H in an anisotropic trap: a lower bound from the local energy, built term by term

An electron moves at distance r from a charge 1 fixed at the origin, and at distance ρ from the z axis. A harmonic trap centred on the origin has frequency 3 along z and 10 across. E is the ground-state energy. In atomic units
  H = −∇²/2 + V, with V = −1/r + 50ρ² + 9z²/2.
A large variational calculation gives E ≈ 8.43670 (computed). The task is to prove a lower bound without a basis set.

The configurations are 0 ≤ ρ ≤ r, and V = −1/r + 9r²/2 + 91ρ²/2. The lowest state is unique and has no nodes, so it is a function of r and ρ. With Δ = ∇²,
  |∇r|² = 1, |∇ρ|² = 1, ∇r·∇ρ = ρ/r, Δr = 2/r, Δρ = 1/ρ.

The local energy of φ = exp(−S) is
  W = Hφ/φ = V + ΔS/2 − |∇S|²/2.
For any state ψ of this form, integration by parts gives ⟨ψ|H − W|ψ⟩ = ∫|∇ψ − ψ∇φ/φ|²/2 ≥ 0, so E ≥ inf W (Barta's inequality). Here S must be finite inside the region. It may have cusps, but no kink across a surface, which would add a delta function to W. W is concave in the coefficients of S, so optimizing them is a convex problem with one constraint for each configuration, and only a few constraints are active. Adding a multiple of f to S changes W at the rate Δf/2 − ∇S·∇f. It can raise the best bound by at most its coefficient times the sum of these rates, weighted by the active constraints' Lagrange multipliers. Limits are for ε → 0⁺. Where W diverges, the constraint is that its leading coefficient is not negative, and the rates are those of that coefficient. The rates use the printed coefficients. Multipliers and optimized values are only computed. The multipliers add up to 1, apart from those where W diverges, and negligible ones are left out. “Proved” means that W ≥ the bound, with its denominators cleared, was verified rigorously for all configurations by Bernstein subdivision. Proved bounds are rounded down, and the gaps and their percentages come from the bounds and E as printed.

Start with S = αr, for which
  W = (α − 1)/r − α²/2 + 9r²/2 + 91ρ²/2.
With α = 2, E ≥ 1.1 is proved, which leaves a gap of 7.3 to the computed E.
At the optimum, the active constraint is:
  (1) r = 0.49, ρ = 0 (along the axis): multiplier 1
Constraint (1) lies on ρ = 0, where
  W = (α − 1)/r − α²/2 + 9r²/2.

Each new term comes from a scan of simple ones, with constants sized from the variational wave function. Every candidate in turn is added, with all the coefficients roughly optimized, and one is picked by how much of the gap it closes, with a penalty for a long Δf. The other candidates shown are sampled afterwards, favouring those that gain, but leaving out any that beat it or nearly tie. Pairs of the candidates shown are tried too, though some may be skipped. A pair is kept only if it looks clearly better than those tried that include the term picked and have no tiny coefficient. The search also tries dropping a term that it added earlier, or changing any constant in it. These tries are reported only when they are adopted.

Round 1. About 90 candidates are tried for a term βf, including these:
  f = rρ²/(0.1 + r), Δf = 4r/(0.1 + r) + 6ρ²/(r(0.1 + r)) − 8ρ²/(0.1 + r)² + 2rρ²/(0.1 + r)³.
  f = r(r² − ρ²)/(0.1 + r), Δf = 8r/(0.1 + r) − 6ρ²/(r(0.1 + r)) − 8r²/(0.1 + r)² + 8ρ²/(0.1 + r)² + 2r³/(0.1 + r)³ − 2rρ²/(0.1 + r)³.
  f = ρ⁴/(0.1 + r)³, Δf = 16ρ²/(0.1 + r)³ − 30ρ⁴/(r(0.1 + r)⁴) + 12ρ⁴/(0.1 + r)⁵.
  f = ρ⁴/(0.5 + r)⁴, Δf = 16ρ²/(0.5 + r)⁴ − 40ρ⁴/(r(0.5 + r)⁵) + 20ρ⁴/(0.5 + r)⁶.
  f = ρ²/(1 + r), Δf = 4/(1 + r) − 6ρ²/(r(1 + r)²) + 2ρ²/(1 + r)³.
  f = ρ³/r², Δf = 9ρ/r² − 10ρ³/r⁴.
  f = ln(1 + r), Δf = 2/(r(1 + r)) − 1/(1 + r)².
With all the coefficients optimized again:
  f | rate at (1) | best β | bound
  rρ²/(0.1 + r) | 1.7 | 4.2 | 7.4
  r(r² − ρ²)/(0.1 + r) | −0.63 | −1.5 | 2.1
  ρ⁴/(0.1 + r)³ | 0 | no gain (meaning under about 1% of what is left to gain)
  ρ⁴/(0.5 + r)⁴ | 0 | no gain
  ρ²/(1 + r) | 1.3 | 3.5 | 5.6
  ρ³/r² | 0 | no gain
  ln(1 + r) | −0.20 | −3.4 | 1.8
Keep rρ²/(0.1 + r), so that S = αr + βrρ²/(0.1 + r).
With β = 4.2 and α = 1.6, E ≥ 7.3 is proved, which leaves a gap of 1.1.
At the optimum, the active constraints are:
  (1) r = 0.41, ρ = 0.41 (perpendicular to the axis): multiplier 0.51
  (2) r = 0.26, ρ = 0 (along the axis): multiplier 0.49
Constraint (1) lies on r = ρ, where
  W = (α − 1)/ρ + 50ρ² + 5βρ/(0.1 + ρ) − 4βρ²/(0.1 + ρ)² + βρ³/(0.1 + ρ)³ − (α + 3βρ²/(0.1 + ρ) − βρ³/(0.1 + ρ)²)²/2.

Round 2. About 90 candidates are tried for a term γf, including these:
  f = r²/(0.5 + r²), Δf = −4(2r² − 3)/(1 + 2r²)³.
  f = r²ρ²/(0.05 + r²), Δf = 4r²/(0.05 + r²) + 14ρ²/(0.05 + r²) − 22r²ρ²/(0.05 + r²)² + 8r⁴ρ²/(0.05 + r²)³.
  f = r², Δf = 6.
  f = rρ²/(0.2 + r²), Δf = 4r/(0.2 + r²) + 6ρ²/(r(0.2 + r²)) − 18rρ²/(0.2 + r²)² + 8r³ρ²/(0.2 + r²)³.
  f = r²/(0.05 + r²), Δf = −40(20r² − 3)/(1 + 20r²)³.
With all the coefficients optimized again:
  f | rates at (1), (2) | weighted sum | best γ | bound
  r²/(0.5 + r²) | −2.0, 2.6 | 0.25 | 0.46 | 7.47
  r²ρ²/(0.05 + r²) | −1.37, 1.15 | −0.14 | −0.69 | 7.41
  r² | −0.80, 2.2 | 0.67 | 1.2 | 7.99
  rρ²/(0.2 + r²) | −2.5, 1.9 | −0.34 | −0.46 | 7.47
  r²/(0.05 + r²) | −4.1, −0.47 | −2.3 | −0.13 | 7.57
Keep r², so that S = αr + βrρ²/(0.1 + r) + γr².
With γ = 1.17, β = 3.46 and α = 1.22, E ≥ 7.97 is proved, which leaves a gap of 0.47.
At the optimum, the active constraints are:
  (1) r = 0.2, ρ = 0 (along the axis): W = −0.5α² − 0.4αγ − 0.08γ² + 5α + 4β/3 + 3γ − 4.82, multiplier 0.42
  (2) r = 0.55, ρ = 0 (along the axis): multiplier 0.35
  (3) r = 0.59, ρ = 0.59 (perpendicular to the axis): multiplier 0.23

Round 3. Try other constants in the term rρ²/(0.1 + r), written as rρ²/(k + r):
  k = 0.02: 8.10
  k = 0.05: 8.16
  k = 0.3: 6.85
  k = 0.5: 5.93
Keep k = 0.05, so that S = αr + βrρ²/(0.05 + r) + γr².
With γ = 1.17, β = 3.26 and α = 1.12, E ≥ 8.14 is proved, which leaves a gap of 0.30.
At the optimum, the active constraints are:
  (1) r = 0.41, ρ = 0.41 (perpendicular to the axis): multiplier 0.53
  (2) r = 0.61, ρ = 0 (along the axis): multiplier 0.32
  (3) r = 0.095, ρ = 0 (along the axis): multiplier 0.15

Round 4. About 80 candidates are tried for a term δf, including these:
  f = ln(0.1 + r² − ρ²), Δf = 2/(0.1 + r² − ρ²) − 4r²/(0.1 + r² − ρ²)² + 4ρ²/(0.1 + r² − ρ²)².
  f = ρ⁴/(0.1 + r)³.
  f = rρ²/(0.2 + r²).
  f = ρ, Δf = 1/ρ. It makes εW → δ/2 at r = 0.5 + ε, ρ = ε, so δ ≥ 0.
  f = ρ²/(r(0.1 + r)), Δf = 4/(r(0.1 + r)) − 4ρ²/(r³(0.1 + r)) − 4ρ²/(r²(0.1 + r)²) + 2ρ²/(r(0.1 + r)³).
With all the coefficients optimized again:
  f | rates at (1), (2), (3) | weighted sum | best δ | bound
  ln(0.1 + r² − ρ²) | 10, −7.8, 5.3 | 3.6 | 0.010 | 8.180
  ρ⁴/(0.1 + r)³ | −4.0, 0, 0 | −2.1 | −0.039 | 8.226
  rρ²/(0.2 + r²) | −2.5, 2.1, 0.91 | −0.52 | −0.27 | 8.263
  ρ | −3.4, +∞, +∞ | +∞ | 0.054 | 8.242
  ρ²/(r(0.1 + r)) | −6.4, 4.6, 110 | 15 | 0.0059 | 8.235
Keep rρ²/(0.2 + r²), so that S = αr + βrρ²/(0.05 + r) + γr² + δrρ²/(0.2 + r²).
With δ = −0.28, γ = 1.16, β = 3.65 and α = 1.107, E ≥ 8.259 is proved, which leaves a gap of 0.18.
At the optimum, the active constraints are:
  (1) r = 0.45, ρ = 0 (along the axis): multiplier 0.56
  (2) r = 0.39, ρ = 0.39 (perpendicular to the axis): multiplier 0.24
  (3) r = 0.67, ρ = 0.67 (perpendicular to the axis): multiplier 0.11
  (4) r = 0.076, ρ = 0 (along the axis): multiplier 0.09

Round 5. About 80 candidates are tried for a term ηf, including these:
  f = ln(0.3 + ρ²), Δf = 4/(0.3 + ρ²) − 4ρ²/(0.3 + ρ²)².
  f = ρ⁴/(0.5 + r)², Δf = 16ρ²/(0.5 + r)² − 20ρ⁴/(r(0.5 + r)³) + 6ρ⁴/(0.5 + r)⁴.
  f = ρ. It makes εW → η/2 at r = 0.5 + ε, ρ = ε, so η ≥ 0.
  f = ln(0.5 + r), Δf = 2/(r(0.5 + r)) − 1/(0.5 + r)².
  f = rρ²/(0.05 + r²), Δf = 4r/(0.05 + r²) + 6ρ²/(r(0.05 + r²)) − 18rρ²/(0.05 + r²)² + 8r³ρ²/(0.05 + r²)³.
With all the coefficients optimized again:
  f | rates at (1), (2), (3), (4) | weighted sum | best η | bound
  ln(0.3 + ρ²) | 6.7, −4.7, −12, 6.7 | 1.9 | 0.042 | 8.304
  ρ⁴/(0.5 + r)² | 0, −0.23, −3.4, 0 | −0.43 | −0.22 | 8.326
  ρ | +∞, −3.1, −6.3, +∞ | +∞ | 0.034 | 8.332
  ln(0.5 + r) | −0.48, −2.7, −5.1, 19 | 0.23 | 0.22 | 8.285
  rρ²/(0.05 + r²) | 3.6, −4.0, −7.4, 2.7 | 0.49 | no gain
Keep ρ, so that S = αr + βrρ²/(0.05 + r) + γr² + δrρ²/(0.2 + r²) + ηρ.
With η = 0.03, δ = −0.3, γ = 1.252, β = 3.597 and α = 1.038, E ≥ 8.326 is proved, which leaves a gap of 0.11.
At the optimum, the active constraints are:
  (1) r = 0.32, ρ = 0.32 (perpendicular to the axis): multiplier 0.59
  (2) r = 0.62, ρ = 0.17 (at 16° to the axis): multiplier 0.33
  (3) r = 0.051, ρ = 0.023 (at 27° to the axis): multiplier 0.05
  (4) r = 0.84, ρ = 0.84 (perpendicular to the axis): multiplier 0.03

Round 6. About 80 candidates are tried for a term ζf, including these:
  f = r/(0.3 + ρ²), Δf = 2/(r(0.3 + ρ²)) − 4r/(0.3 + ρ²)² − 4ρ²/(r(0.3 + ρ²)²) + 8rρ²/(0.3 + ρ²)³.
  f = ρ⁴/(0.05 + r²), Δf = 16ρ²/(0.05 + r²) − 22ρ⁴/(0.05 + r²)² + 8r²ρ⁴/(0.05 + r²)³.
  f = rρ²/(0.5 + r²), Δf = 4r/(0.5 + r²) + 6ρ²/(r(0.5 + r²)) − 18rρ²/(0.5 + r²)² + 8r³ρ²/(0.5 + r²)³.
  f = rρ²/(0.05 + r²).
With all the coefficients optimized again:
  f | rates at (1), (2), (3), (4) | weighted sum | best ζ | bound
  r/(0.3 + ρ²) | −2.7, −11, 60, 3.7 | −2.1 | −0.023 | 8.353
  ρ⁴/(0.05 + r²) | −0.52, 0.44, 0.079, −13 | −0.55 | −0.034 | 8.347
  rρ²/(0.5 + r²) | 0.21, 0.96, 0.26, −8.5 | 0.20 | 0.11 | 8.347
  rρ²/(0.05 + r²) | −2.6, 1.9, 2.4, −9.1 | −1.1 | −0.024 | 8.348
Keep r/(0.3 + ρ²), so that S = αr + βrρ²/(0.05 + r) + γr² + δrρ²/(0.2 + r²) + ηρ + ζr/(0.3 + ρ²).
With ζ = −0.02, η = 0.024, δ = −0.34, γ = 1.23, β = 3.595 and α = 1.118, E ≥ 8.35 is proved, which leaves a gap of 0.087.
At the optimum, the active constraints are:
  (1) r = 0.314, ρ = 0.314 (perpendicular to the axis): multiplier 0.4
  (2) r = 0.624, ρ = 0.285 (at 27° to the axis): multiplier 0.3
  (3) r = 0.35, ρ = 0.18 (at 31° to the axis): multiplier 0.2
  (4) r = 0.065, ρ = 0.024 (at 22° to the axis): multiplier 0.07
  (5) r = 0.8, ρ = 0.8 (perpendicular to the axis): multiplier 0.03

Round 7. About 80 candidates are tried for a term κf, including these:
  f = r/(0.1 + ρ²), Δf = 2/(r(0.1 + ρ²)) − 4r/(0.1 + ρ²)² − 4ρ²/(r(0.1 + ρ²)²) + 8rρ²/(0.1 + ρ²)³.
  f = r²/(0.5 + r), Δf = 6/(0.5 + r) − 6r/(0.5 + r)² + 2r²/(0.5 + r)³.
  f = ρ²/(r(1 + r)), Δf = 4/(r(1 + r)) − 4ρ²/(r³(1 + r)) − 4ρ²/(r²(1 + r)²) + 2ρ²/(r(1 + r)³).
  f = ρ²/(r(0.1 + r)).
With all the coefficients optimized again:
  f | rates at (1), (2), (3), (4), (5) | weighted sum | best κ | bound
  r/(0.1 + ρ²) | −0.13, 10, −13, 130, 9.1 | 9.7 | 0.0030 | 8.367
  r²/(0.5 + r) | 0.14, −1.3, 0.65, 4.4, −5.9 | −0.073 | −0.083 | 8.358
  ρ²/(r(1 + r)) | −3.2, 0.38, 1.9, 24, −3.0 | 0.80 | 0.0067 | 8.356
  ρ²/(r(0.1 + r)) | −9.4, 1.2, 5.7, 150, −2.4 | 8.2 | 0.0043 | 8.374
Keep ρ²/(r(0.1 + r)), so that S = αr + βrρ²/(0.05 + r) + γr² + δrρ²/(0.2 + r²) + ηρ + ζr/(0.3 + ρ²) + κρ²/(r(0.1 + r)).
With κ = 0.004, ζ = −0.02, η = 0.005, δ = −0.3, γ = 1.254, β = 3.56 and α = 1.103, E ≥ 8.371 is proved, which leaves a gap of 0.066.

In all, S = 1.103r + 3.56rρ²/(0.05 + r) + 1.254r² − 0.3rρ²/(0.2 + r²) + 0.005ρ − 0.02r/(0.3 + ρ²) + 0.004ρ²/(r(0.1 + r))
gives E ≥ 8.371. The gap is 0.90% of the first one. Optimized, all the terms give 8.374, and leaving out one that was added earlier would give:
  without rρ²/(0.05 + r): 7.49
  without r²: 7.77
  without rρ²/(0.2 + r²): 8.285
  without ρ: 8.372
  without r/(0.3 + ρ²): 8.344